Ising model on the triangular lattice, with J₁, J₂, J₃, Y and h

The infinite triangular lattice consists of the integer points (x, y), with metric R² = x² + xy + y². Each site has a spin σ = ±1, and H = Σ J σᵢσⱼ + Σ Y σᵢσⱼσₖσₗ − Σ h σᵢ, counting each pair once, with couplings labelled by symmetry class. Y acts on every image of the rhombus (0,0), (1,0), (0,1), (1,1) (3 per site).

class | R² | example | pairs per site
1 | 1 | (0,0) to (1,0) | 3
2 | 3 | (0,0) to (1,1) | 3
3 | 4 | (0,0) to (2,0) | 3

Bound the ground-state energy per site, E₀, for (J₁, J₂, J₃, Y, h) = (10, 5, 3, 1, 19), (3, 1, 1, 1, 34), (4, 1, 3, 1, 40), (10, 3, 3, −2, 33) and (−5, 3, 3, 2, 1).

With spatial averages M = ⟨σ⟩, C = ⟨σᵢσⱼ⟩ and U = ⟨σᵢσⱼσₖσₗ⟩, the energy per site is E = 3J₁C₁ + 3J₂C₂ + 3J₃C₃ + 3YU − hM. An inequality that holds in every state of a small cluster can be averaged over all the cluster's symmetry images. That makes it a linear constraint on these moments in any configuration, periodic or not. Below, a, b, c, … are the values on a cluster's sites, in order, and brackets give the classes of their pairs. Each step adds a constraint that the last optimum violates, and minimizes E again. The steps were picked from a wider search, with the final certificate known.

For (10, 5, 3, 1, 19), E = −19M + 30C₁ + 15C₂ + 9C₃ + 3U. Term by term, E ≥ −76 at the moments (M, C₁, C₂, C₃, U) = (1, −1, −1, −1, −1).
On the pair a (0,0), b (1,0) [in class 1], L₁ = ⟨(1−a)(1−b)⟩ = 1 − 2M + C₁ ≥ 0. It was −2 at the last optimum; now linear programming gives E ≥ −57 at (0, −1, −1, −1, −1).
On the rhombus a (0,0), b (1,0), c (0,1), d (1,1) [ab, ac, bc, bd, cd in class 1; ad in 2; abcd in U], ⟨(1−a)(1−b)(1−c)(1−d) + (1+a)(1+b)(1+c)(1+d)⟩ = 2 + 10C₁ + 2C₂ + 2U, so L₂ = 1 + 5C₁ + C₂ + U ≥ 0. It was −6; now E ≥ −173/5 at (2/5, −1/5, −1, −1, 1).
On the regular hexagon a (1,0), b (2,0), c (0,1), d (2,1), e (0,2), f (1,2) [ab, ac, bd, ce, df, ef in 1; ad, ae, bc, bf, cf, de in 2; af, be, cd in 3], ⟨(a+b+c+d+e+f−1)²⟩ = 7 − 12M + 12C₁ + 12C₂ + 6C₃ ≥ 1, as the sum is odd, so L₃ = 1 − 2M + 2C₁ + 2C₂ + C₃ ≥ 0. It was −16/5; now E ≥ −139/9 at (4/9, −1/9, 5/9, −1, −1).
On a (0,0), b (1,0), c (2,0), d (0,1), e (1,1), f (0,2) [ab, ad, bc, bd, be, ce, de, df, ef in 1; ae, bf, cd in 2; ac, af, cf in 3], ⟨(a+b+c+d+e+f−1)²⟩ = 7 − 12M + 18C₁ + 6C₂ + 6C₃ ≥ 1, so L₄ = 1 − 2M + 3C₁ + C₂ + C₃ ≥ 0. It was −2/3; now E ≥ −25/2 at (1/2, 0, 0, 0, −1).
On the centred hexagon a (1,0), b (2,0), c (0,1), d (1,1), e (2,1), f (0,2), g (1,2) [ab, ac, ad, bd, be, cd, cf, de, df, dg, eg, fg in 1; ae, af, bc, bg, cg, ef in 2; ag, bf, ce in 3], ⟨(a+b+c+d+e+f+g−2)²⟩ = 11 − 28M + 24C₁ + 12C₂ + 6C₃ ≥ 1, so L₅ = 5 − 14M + 12C₁ + 6C₂ + 3C₃ ≥ 0. It was −2; now E ≥ −49/4 at (1/4, 0, 0, −1/2, −1).
On a (0,0), b (1,0), c (2,0), d (0,1), e (1,1), f (0,2), add these lines, whose means follow the arrows:
  ab + ad + bc + bd + be + ce + de + df + ef → 9C₁
  ae + bf + cd → 3C₂
  2(ac + af + cf) → 6C₃
  abde + bcde + bdef → 3U
Over 2⁶ states the least sum is −3, so L₆ = 1 + 3C₁ + C₂ + 2C₃ + U ≥ 0. It was −1; now E ≥ −76/7 at (1/7, −1/7, −1/7, −1/7, −1/7).
The certificate is E + 76/7 = (45/28)L₂ + (93/28)L₃ + (3/7)L₄ + (23/28)L₅ + (39/28)L₆, in which no term is negative. From above, a search of periodic cells suggests σ = −1 only where 2x − y ≡ 0, 1, 3 mod 7 (7-site √7×√7 cell). Per cell 12 of 21, 12 of 21 and 12 of 21 pairs are antiparallel, which matches the optimum, so E₀ = −76/7.
Relative to the ordering energy (a uniformly random configuration’s energy minus this one’s), 76/7, the gap went 600%, 425%, 219%, 42%, 15%, 13%, 0, and dropping one constraint reopens it to 47% (L₂), 28% (L₃), 1.9% (L₄), 15% (L₅) or 13% (L₆). The simpler choice of σ = −1 only where x − y ≡ 0, 1 mod 5 (5-site cell) has moments (1/5, −1/15, −1/15, −1/3, −1/15), so the certificate's nonzero term is L₂ = 8/15, and it lies (45/28)·(8/15) = 6/7 above the lower bound.

For (3, 1, 1, 1, 34), E = −34M + 9C₁ + 3C₂ + 3C₃ + 3U. With L₁ to L₆, E ≥ −31 at (1, 1, 0, −1, −1).
On (0,0), (2,0) [in class 3], L₇ = ⟨(1−a)(1−b)⟩ = 1 − 2M + C₃ ≥ 0. It was −2; now E ≥ −28 at (1, 1, −1, 1, −1).
On (0,0), (1,1) [in class 2], L₈ = ⟨(1−a)(1−b)⟩ = 1 − 2M + C₂ ≥ 0. It was −2; now E ≥ −22 at (1, 1, 1, 1, −1).
On the rhombus a (0,0), b (1,0), c (0,1), d (1,1), add:
  −bc → −C₁
  −ad → −C₂
  abcd → U
Over 2⁴ states the least sum is −1, so L₉ = 1 − C₁ − C₂ + U ≥ 0. It was −2; now E ≥ −136/7 at (4/7, 1/7, 1/7, 1/7, −5/7).
On a (0,0), b (1,0), c (2,0), d (0,1), e (1,1) [ab, ad, bc, bd, be, ce, de in 1; ae, cd in 2; ac in 3], ⟨(a+b+c+d+e−2)²⟩ = 9 − 20M + 14C₁ + 4C₂ + 2C₃ ≥ 1, so L₁₀ = 4 − 10M + 7C₁ + 2C₂ + C₃ ≥ 0. It was −2/7; now E ≥ −96/5 at (3/5, 1/5, 1/5, 1/5, −3/5).
On a (1,−1), b (0,0), c (1,0), d (2,0), e (0,1), f (1,1) [ab, ac, bc, be, cd, ce, cf, df, ef in 1; ad, ae, bf, de in 2; af, bd in 3], ⟨(a+b+c+d+e+f−3)²⟩ = 15 − 36M + 18C₁ + 8C₂ + 4C₃ ≥ 1, so L₁₁ = 7 − 18M + 9C₁ + 4C₂ + 2C₃ ≥ 0. It was −4/5; now E ≥ −56/3 at (2/3, 1/3, 1/3, 1/3, −1/3).
On the sites of L₅, ⟨(a+b+c+d+e+f+g−4)²⟩ = 23 − 56M + 24C₁ + 12C₂ + 6C₃ ≥ 1, so L₁₂ = 11 − 28M + 12C₁ + 6C₂ + 3C₃ ≥ 0. It was −2/3; now E ≥ −128/7 at (5/7, 3/7, 3/7, 3/7, −1/7).
The certificate is E + 128/7 = (36/7)L₁ + (9/7)L₇ + (18/7)L₈ + 3L₉ + (4/7)L₁₂. Take σ = −1 only where 2x − y ≡ 0 mod 7 (7-site √7×√7 cell). Per cell 6 of 21, 6 of 21 and 6 of 21 pairs are antiparallel, which matches the optimum, so E₀ = −128/7.
Relative to the ordering energy, 128/7, the gap went 70%, 53%, 20%, 6.3%, 5.0%, 2.1%, 0, and dropping one constraint reopens it to 9.4% (L₁), 9.4% (L₇), 9.4% (L₈), 20% (L₉) or 2.1% (L₁₂). As U = −1/7 − (17/7)L₁ − (6/7)L₇ − (5/7)L₈ + L₉ + (2/7)L₁₂, any configuration within ε of E₀ has −1/7 − (2/3)ε ≤ U ≤ −1/7 + (1/2)ε.

For (4, 1, 3, 1, 40), E = −40M + 12C₁ + 3C₂ + 9C₃ + 3U. With L₁ to L₁₂, E ≥ −20 at (1/2, 0, 1/2, 0, −1/2).
On the sites of L₄, ⟨(a+b+c+d+e+f−3)²⟩ = 15 − 36M + 18C₁ + 6C₂ + 6C₃ ≥ 1, so L₁₃ = 7 − 18M + 9C₁ + 3C₂ + 3C₃ ≥ 0. It was −1/2; now E ≥ −137/7 at (3/7, 1/7, −1/21, −1/7, −19/21).
On a (0,0), b (1,0), c (2,0), d (0,1), e (1,1), add:
  −(ab + ad + bc + ce) → −4C₁
  −(ae + cd) → −2C₂
  2ac → 2C₃
  abde + bcde → 2U
Over 2⁵ states the least sum is −2, so L₁₄ = 1 − 2C₁ − C₂ + C₃ + U ≥ 0. It was −2/7; now E ≥ −97/5 at (3/5, 1/5, 7/15, 1/5, −1/3).
The certificate is E + 97/5 = (18/5)L₇ + (12/5)L₉ + (2/5)L₁₂ + (6/5)L₁₃ + (3/5)L₁₄. Take σ = −1 only where x − y ≡ 0 mod 5 (5-site cell). Per cell 6 of 15, 4 of 15 and 6 of 15 pairs are antiparallel, which matches the optimum, so E₀ = −97/5.
Relative to the ordering energy, 97/5, the gap went 3.1%, 0.88%, 0, and dropping one constraint reopens it to 4.1% (L₇), 1.4% (L₁₂), 3.1% (L₁₃) or 0.88% (L₁₄). Dropping just L₉ costs nothing. The simpler choice of σ = −1 only where x − y ≡ 0 mod 3 (3-site √3×√3 cell) has moments (1/3, −1/3, 1, −1/3, −1/3), so the certificate's nonzero term is L₁₂ = 8/3, and it lies (2/5)·(8/3) = 16/15 above the lower bound.

For (10, 3, 3, −2, 33), E = −33M + 30C₁ + 9C₂ + 9C₃ − 6U. With L₁ to L₁₄, E ≥ −21 at (1/3, −1/3, 1, −1/3, 1).
On the sites of L₆, add:
  −2(a + b + c + d + e + f) → −12M
  ab + ad + bc + bd + be + ce + de + df + ef → 9C₁
  ae + bf + cd → 3C₂
  2(ac + af + cf) → 6C₃
  −(abde + bcde + bdef) → −3U
Over 2⁶ states the least sum is −5, so L₁₅ = 5 − 12M + 9C₁ + 3C₂ + 6C₃ − 3U ≥ 0. It was −4; now E ≥ −475/26 at (5/26, −17/39, 7/39, 8/13, 1).
On (0,0), (1,0), (0,1) [all pairs in class 1], (a+b+c)² ≥ 1 gives L₁₆ = 1 + 3C₁ ≥ 0. It was −4/13; now E ≥ −71/4 at (1/4, −1/3, 1/9, 11/18, 1).
On the rhombus a (0,0), b (1,0), c (0,1), d (1,1) [ab, ac, bc, bd, cd in 1; ad in 2], ⟨(a+b+c+d−1)²⟩ = 5 − 8M + 10C₁ + 2C₂ ≥ 1, so L₁₇ = 2 − 4M + 5C₁ + C₂ ≥ 0. It was −5/9; now E ≥ −82/5 at (2/5, −1/15, −1/15, 3/5, 1).
On the centred hexagon a (1,0), b (2,0), c (0,1), d (1,1), e (2,1), f (0,2), g (1,2), add:
  −5(a + b + c + e + f + g) − 10d → −40M
  4(ad + bd + cd + de + df + dg) + 2(ab + ac + be + cf + eg + fg) → 36C₁
  2(ae + af + bc + bg + cg + ef) → 12C₂
  2(ag + bf + ce) → 6C₃
  −(abcd + abde + acdf + bdeg + cdfg + defg) → −6U
Over 2⁷ states the least sum is −16, so L₁₈ = 8 − 20M + 18C₁ + 6C₂ + 3C₃ − 3U ≥ 0. It was −14/5; now E ≥ −43/3 at (1/3, −1/3, 1, 1/9, 5/9).
On the sites of L₉, add:
  bc → C₁
  −ad → −C₂
  −abcd → −U
Over 2⁴ states the least sum is −1, so L₁₉ = 1 + C₁ − C₂ − U ≥ 0. It was −8/9; now E ≥ −71/5 at (1/5, −1/3, 7/15, −1/15, 1/5).
The certificate is E + 71/5 = (21/20)L₁₅ + (2/5)L₁₆ + (3/5)L₁₇ + (9/10)L₁₈ + (3/20)L₁₉. Take σ = −1 only where x − y ≡ 0, 2 mod 5 (5-site cell). Per cell 10 of 15, 4 of 15 and 8 of 15 pairs are antiparallel, which matches the optimum, so E₀ = −71/5.
Relative to the ordering energy, 71/5, the gap went 48%, 29%, 25%, 15%, 0.94%, 0, and dropping one constraint reopens it to 21% (L₁₅), 0.66% (L₁₇), 15% (L₁₈) or 0.94% (L₁₉). Dropping just L₁₆ costs nothing. For general couplings the multipliers are (16J₃ + 12Y + h − 12J₂)/20 on L₁₅, (5J₁ + 11J₂ + 2J₃ − 6Y − 3h)/5 on L₁₆, (3J₃ + 21Y + 3h − 21J₂)/5 on L₁₇, (12J₂ − 6J₃ − 12Y − h)/10 on L₁₈ and (3h − 36J₂ − 12J₃ − 24Y)/20 on L₁₉. Varying J₂ alone, the proof holds for 31/11 ≤ J₂ ≤ 37/12.

For (−5, 3, 3, 2, 1), E = −M − 15C₁ + 9C₂ + 9C₃ + 6U. With L₁ to L₁₉, E ≥ −27 at (0, 1, −1, −1, 1).
On (0,0), (1,0), (2,0) [ab, bc in 1; ac in 3], (a−b+c)² ≥ 1 gives L₂₀ = 1 − 2C₁ + C₃ ≥ 0. It was −2; now E ≥ −158/7 at (−1/7, 3/7, −1, −1/7, −1).
On (2,0), (0,1), (1,2) [all pairs in class 2], (a+b+c)² ≥ 1 gives L₂₁ = 1 + 3C₂ ≥ 0. It was −2; now E ≥ −94/7 at (1/7, 5/21, −1/3, −11/21, −1/3).
On (0,0), (2,0), (0,2) [all pairs in class 3], (a+b+c)² ≥ 1 gives L₂₂ = 1 + 3C₃ ≥ 0. It was −4/7; now E ≥ −40/3 at (1/3, 1/3, −1/3, −1/3, −1/3).
On the centred triangle a (1,−1), b (−1,0), c (0,0), d (0,1) [ac, bc, cd in 1; ab, ad, bd in 2], ⟨(a+b−c+d−1)²⟩ = 5 − 4M − 6C₁ + 6C₂ ≥ 1, so L₂₃ = 2 − 2M − 3C₁ + 3C₂ ≥ 0. It was −2/3; now E ≥ −13 at (0, 1/3, −1/3, −1/3, −1/3).
On the sites of L₂, ⟨(1−a)(1+b)(1+c)(1−d) + (1+a)(1−b)(1−c)(1+d)⟩ = 2 − 6C₁ + 2C₂ + 2U, so L₂₄ = 1 − 3C₁ + C₂ + U ≥ 0. It was −2/3; now E ≥ −88/9 at (1/9, 1/9, −1/3, −1/3, −1/3).
On a (0,0), b (1,0), c (2,0), d (−1,1), e (0,1), f (1,1), g (2,1), k (0,2), add:
  −2(b + d + g + k) → −8M
  −(be + bf + ef + ek + fk) − 2(de + fg) → −9C₁
  3bk + 2(bd + bg + dk + gk) → 11C₂
  2(ac + ak + ck + df + eg) → 10C₃
  2(abde + abef + bcef + bcfg) + befk → 9U
Over 2⁸ states the least sum is −11, so L₂₅ = 11 − 8M − 9C₁ + 11C₂ + 10C₃ + 9U ≥ 0. It was −8/9; now E ≥ −29/3 at (0, 1/9, −1/3, −1/3, −1/3).
The certificate is E + 29/3 = (1/8)L₆ + (11/12)L₂₁ + (5/2)L₂₂ + (19/4)L₂₄ + (1/8)L₂₅. Take σ = −1 only where x − y ≡ 0, 1, 2 mod 6 (6-site cell). Per cell 8 of 18, 12 of 18 and 12 of 18 pairs are antiparallel, which matches the optimum, so E₀ = −29/3.
Relative to the ordering energy, 29/3, the gap went 179%, 133%, 39%, 38%, 34%, 1.1%, 0, and dropping one constraint reopens it to 0.86% (L₆), 14% (L₂₁), 21% (L₂₂), 32% (L₂₄) or 1.1% (L₂₅). For general couplings the multipliers are (4J₁ + 12Y − 3h)/8 on L₆, (12J₂ − 12Y − h)/12 on L₂₁, (6J₃ − 2J₁ − 6Y − h)/6 on L₂₂, (6Y − 2J₁ − 3h)/4 on L₂₄ and h/8 on L₂₅. Varying h alone, the proof holds for 0 ≤ h ≤ 4/3.

The searches whose results were kept took 1 s.